Effective mass along ∇x from the ground state's density, in a hexagonal lattice with plane group p3

In the infinite continuum, H = −∇² + (∇²√ρ)/√ρ has ground state √ρ, where

ρ = 1 − 0.35 C₁ + 0.35 C₂ + 0.15 C₃
C₁ = cos x + cos y + cos(x − y)
C₂ = sin x − sin y − sin(x − y)
C₃ = cos(3x − y) + cos(2x − 3y) + cos(x + 2y)

The coordinates are the phases of the reciprocal basis vectors, in which ∇² = ∂x² + ∂x∂y + ∂y². For small k along ∇x the lowest band is φ|k|². Bound φ = m/m*, which is also a mean-field condensate's superfluid fraction at this density.

Bounds and percentage ranges are rounded outwards (lower limits down, upper ones up). Percentages come from the printed numbers.

For periodic u, the state √ρ exp(iκ(x + u)) has energy κ²J, where J = ⟨ρ|∇(x + u)|²⟩ is a mean over the cell. The best u is exact to order κ², so φ = min J. Subdividing the cell proves 0.08 ≤ ρ ≤ 2.31, so φ ≥ 0.08. By Cauchy–Schwarz, any conserved current also gives a lower bound. A uniform one gives φ ≥ 1/⟨1/ρ⟩ ≥ 0.53. At fixed x, ρ averages to 1 − 0.35 cos x + 0.35 sin x, so the best u(x) gives the harmonic mean of that, φ ≤ 0.87.

Any u has a residual r = ∇·ρ∇(x + u), and correcting it would lower J by exactly ⟨r (−∇·ρ∇)⁻¹ r⟩. Replacing ρ there by its extremes puts the minimum between J − R/0.08 and J − R/2.31, where R = ⟨r (−∇²)⁻¹ r⟩. These 37 waves are needed, with −∇²f = tf:

wave | t | mean square
f₁ = cos x | 1 | 1/2
f₂ = sin x | 1 | 1/2
f₃ = cos(x − y) | 1 | 1/2
f₄ = sin(x − y) | 1 | 1/2
f₅ = cos y | 1 | 1/2
f₆ = sin y | 1 | 1/2
f₇ = sin(3x − y) | 7 | 1/2
f₈ = sin(2x − 3y) | 7 | 1/2
f₉ = sin(x + 2y) | 7 | 1/2
f₁₀ = cos(2x − y) | 3 | 1/2
f₁₁ = sin(2x − y) | 3 | 1/2
f₁₂ = cos(x + y) | 3 | 1/2
f₁₃ = sin(x + y) | 3 | 1/2
f₁₄ = cos(x − 2y) | 3 | 1/2
f₁₅ = sin(x − 2y) | 3 | 1/2
f₁₆ = cos 2x | 4 | 1/2
f₁₇ = sin 2x | 4 | 1/2
f₁₈ = cos(2x − 2y) | 4 | 1/2
f₁₉ = sin(2x − 2y) | 4 | 1/2
f₂₀ = cos 2y | 4 | 1/2
f₂₁ = sin 2y | 4 | 1/2
f₂₂ = cos(2x + y) | 7 | 1/2
f₂₃ = sin(2x + y) | 7 | 1/2
f₂₄ = cos(x − 3y) | 7 | 1/2
f₂₅ = sin(x − 3y) | 7 | 1/2
f₂₆ = cos(3x − 3y) | 9 | 1/2
f₂₇ = sin(3x − 3y) | 9 | 1/2
f₂₈ = cos 3y | 9 | 1/2
f₂₉ = sin 3y | 9 | 1/2
f₃₀ = cos(4x − 2y) | 12 | 1/2
f₃₁ = sin(4x − 2y) | 12 | 1/2
f₃₂ = cos(2x + 2y) | 12 | 1/2
f₃₃ = sin(2x + 2y) | 12 | 1/2
f₃₄ = cos(4x − y) | 13 | 1/2
f₃₅ = sin(4x − y) | 13 | 1/2
f₃₆ = cos(3x − 4y) | 13 | 1/2
f₃₇ = sin(3x − 4y) | 13 | 1/2

∇x·∇C₁ = −f₂ − 0.5 f₄ − 0.5 f₆, ∇x·∇C₂ = f₁ − 0.5 f₃ − 0.5 f₅ and ∇x·∇C₃ = −2.5 f₇ − 0.5 f₈ − 2 f₉. So u = 0 has r = 0.35 f₁ + 0.35 f₂ − 0.175 f₃ + 0.175 f₄ − 0.175 f₅ + 0.175 f₆ − 0.375 f₇ − 0.075 f₈ − 0.3 f₉ and R = 0.35²×(1/2)/1 + 0.35²×(1/2)/1 + 0.175²×(1/2)/1 + 0.175²×(1/2)/1 + 0.175²×(1/2)/1 + 0.175²×(1/2)/1 + 0.375²×(1/2)/7 + 0.075²×(1/2)/7 + 0.3²×(1/2)/7 ≈ 0.2006, giving −1.51 ≤ φ ≤ 0.92, which gains nothing from below. Next vary u in f₁, f₂, f₃ and f₄.

−∇·(C₁∇f₁) = (1/4) f₃ + (1/4) f₅ + (3/4) f₁₀ + (3/4) f₁₂ + f₁₆
−∇·(C₂∇f₁) = (1/4) f₄ + (1/4) f₆ − (3/4) f₁₁ − (3/4) f₁₃ + f₁₇
−∇·(C₃∇f₁) = −(3/4) f₁₀ − (1/2) f₂₀ + (1/4) f₂₄ + (3/4) f₂₆ + (3/2) f₃₂ + (7/4) f₃₄
−∇·(C₁∇f₂) = (1/4) f₄ + (1/4) f₆ + (3/4) f₁₁ + (3/4) f₁₃ + f₁₇
−∇·(C₂∇f₂) = −(1/4) f₃ − (1/4) f₅ + (3/4) f₁₀ + (3/4) f₁₂ − f₁₆
−∇·(C₃∇f₂) = (3/4) f₁₁ + (1/2) f₂₁ − (1/4) f₂₅ + (3/4) f₂₇ + (3/2) f₃₃ + (7/4) f₃₅
−∇·(C₁∇f₃) = (1/4) f₁ + (1/4) f₅ + (3/4) f₁₀ + (3/4) f₁₄ + f₁₈
−∇·(C₂∇f₃) = −(1/4) f₂ + (1/4) f₆ + (3/4) f₁₁ + (3/4) f₁₅ − f₁₉
−∇·(C₃∇f₃) = −(3/4) f₁₄ − (1/2) f₁₆ + (1/4) f₂₂ + (3/4) f₂₈ + (3/2) f₃₀ + (7/4) f₃₆
−∇·(C₁∇f₄) = (1/4) f₂ − (1/4) f₆ + (3/4) f₁₁ + (3/4) f₁₅ + f₁₉
−∇·(C₂∇f₄) = (1/4) f₁ + (1/4) f₅ − (3/4) f₁₀ − (3/4) f₁₄ + f₁₈
−∇·(C₃∇f₄) = (3/4) f₁₅ + (1/2) f₁₇ + (1/4) f₂₃ − (3/4) f₂₉ + (3/2) f₃₁ + (7/4) f₃₇

With coefficients c₁, c₂, c₃ and c₄, J = 1 − 0.35 c₁ − 0.35 c₂ + 0.175 c₃ − 0.175 c₄ + 0.5 c₁² − 0.0875 c₁c₃ + 0.0875 c₁c₄ + 0.5 c₂² − 0.0875 c₂c₃ − 0.0875 c₂c₄ + 0.5 c₃² + 0.5 c₄². Near its minimum, u = 0.32 f₁ + 0.36 f₂ − 0.12 f₃ + 0.18 f₄ has J ≈ 0.855 and
r = 0.00375 f₁ − 0.00475 f₂ + 0.0045 f₃ − 0.0015 f₄ − 0.14175 f₅ + 0.17325 f₆ − 0.375 f₇ − 0.075 f₈ − 0.3 f₉ + 0.04125 f₁₀ + 0.21675 f₁₁ − 0.0105 f₁₂ + 0.1785 f₁₃ + 0.00225 f₁₄ + 0.0585 f₁₅ + 0.229 f₁₆ + 0.0005 f₁₇ − 0.105 f₁₈ + 0.021 f₁₉ + 0.024 f₂₀ − 0.027 f₂₁ + 0.0045 f₂₂ − 0.00675 f₂₃ − 0.012 f₂₄ + 0.0135 f₂₅ − 0.036 f₂₆ − 0.0405 f₂₇ + 0.0135 f₂₈ + 0.02025 f₂₉ + 0.027 f₃₀ − 0.0405 f₃₁ − 0.072 f₃₂ − 0.081 f₃₃ − 0.084 f₃₄ − 0.0945 f₃₅ + 0.0315 f₃₆ − 0.04725 f₃₇.
Then R ≈ 0.0657 (its largest parts being 23% from f₆, 15% from f₅ and 15% from f₇), so 0.03 ≤ φ ≤ 0.83. The best u has the symmetry of ∇x·∇ρ, and all such waves up to a cutoff give:

symmetrized waves in u | J ≤ | φ ≥ | φ ≤ | width/(1 − φ) | time
30 with t ≤ 7 | 0.80 | 0.68 | 0.79 | 49% | 1 ms
72 with t ≤ 19 | 0.780 | 0.765 | 0.779 | 6.3% | 5 ms
162 with t ≤ 43 | 0.7778 | 0.7757 | 0.7778 | 0.94% | 3 ms
336 with t ≤ 91 | 0.77750 | 0.77733 | 0.77749 | 0.072% | 15 ms

So 1.28619 ≤ m*/m ≤ 1.28646. Second order in ρ − 1 gives 1 − 0.2006, which is provably too high, by 9.8% to 10.0% of 1 − φ.

Changing the modulation gives:

ρ | second order | certified φ
1 − 0.175 C₁ + 0.175 C₂ + 0.075 C₃ | 0.950 | [0.949, 0.950]
1 + 0.175 C₁ − 0.175 C₂ − 0.075 C₃ | 0.950 | [0.944, 0.945]
1 − 0.35 C₁ + 0.15 C₃ | 0.891 | [0.868, 0.869]